A waveguide of width 4 with one bulge

x | 0 | 4 | 10 | 14 | 17 | 19
ceiling | 4 | 6 | 3 | 2 | 2 | 4
floor | 0 | 0 | 0 | 0 | 0 | 0

Two hard walls run straight between these heights, and level beyond them. Bound the eigenvalues λₙ of −∇² below the continuum.

Bounds are rounded outwards (lower ones down, upper ones up). Gaps and percentages come from the printed numbers.

The continuum's edge is π²/16 = 0.6168503. A cross-section of width w costs at least V = π²/w², so the lowest level of −f″ + Vf is a lower bound. Trial states f(x) times the local transverse ground state instead see W = V + (π²(a² + ab + b²)/3 + (a − b)²/4)/w², where a and b are the floor's and ceiling's slopes. So every level of −f″ + Wf is an upper bound (Born–Huang).

x | w | a, b | Ww²
0 to 4 | 4 to 6 | 0, 1/2 | 13π²/12 + 1/16 = 10.75
4 to 10 | 6 to 3 | 0, −1/2 | 13π²/12 + 1/16 = 10.75
10 to 14 | 3 to 2 | 0, −1/4 | 49π²/48 + 1/64 = 10.09
14 to 17 | 2 | 0, 0 | π² = 9.870
17 to 19 | 2 to 4 | 0, 1 | 4π²/3 + 1/4 = 13.41

At the energy edge − κ², the solution that decays on the left starts with f′/f = κ. By Sturm, a level lies lower exactly if f has a node or ends with f′/f < −κ. In unit steps, integrate with each step's least V at κ = 0.46, and with its largest W at κ = 0.31. The integration carries unrounded values.

to x | w there | least V | f′/f | largest W | f′/f
1 | 9/2 | 0.487 | 0.373 | 0.672 | 0.351
2 | 5 | 0.395 | 0.264 | 0.531 | 0.267
3 | 11/2 | 0.326 | 0.144 | 0.430 | 0.136
4 | 6 | 0.274 | 0.006 | 0.356 | −0.034
5 | 11/2 | 0.274 | −0.131 | 0.356 | −0.216
6 | 5 | 0.326 | −0.245 | 0.430 | −0.399
7 | 9/2 | 0.395 | −0.338 | 0.531 | −0.644
8 | 4 | 0.487 | −0.385 | 0.672 | −1.295
9 | 7/2 | 0.617 | −0.292 | 0.878 | node
10 | 3 | 0.806 | 0.084 | 1.195 | –
11 | 11/4 | 1.097 | 0.608 | 1.334 | –
12 | 5/2 | 1.305 | 0.888 | 1.615 | –
13 | 9/4 | 1.579 | 1.059 | 1.993 | –
14 | 2 | 1.950 | 1.226 | 2.523 | –
15 | 2 | 2.467 | 1.423 | 2.467 | –
16 | 2 | 2.467 | 1.435 | 2.467 | –
17 | 2 | 2.467 | 1.436 | 2.467 | –
18 | 3 | 1.097 | 0.920 | 3.352 | –
19 | 4 | 0.617 | 0.601 | 1.490 | –

The first ends above −0.46 with no node, so no level is below 0.4052. The second has a node, so λ₁ ≤ 0.5208. These and finer steps give these levels, where with V only the first is a bound:

step | levels with V | with W
1 | 0.4095 | 0.5149
1/4 | 0.4321 | 0.4819
1/32 | 0.4394 | 0.4734

Cutting off a lead 1.5 widths down with a Robin wall of coefficient κ leaves a tail that costs at least its threshold minus κ². So λₙ is at least the smaller of that and the cut region's n-th level, which finite elements bound by Lehmann–Goerisch. The same functions, with tails that decay at the rate κ, give upper bounds. Binding is the edge minus the upper bound.

n | κ | lower | upper | binding/edge | gap/binding
1 | 0.3931 | 0.462282 | 0.462283 | 25.1% | 0.00065%

Neumann cuts at x = 0 and 19 leave level 2 at or above 0.7103, so exactly one level lies below the edge. Of the binding energy of λ₁, in steps of 1/32, V gives 115%, and W gives 93%.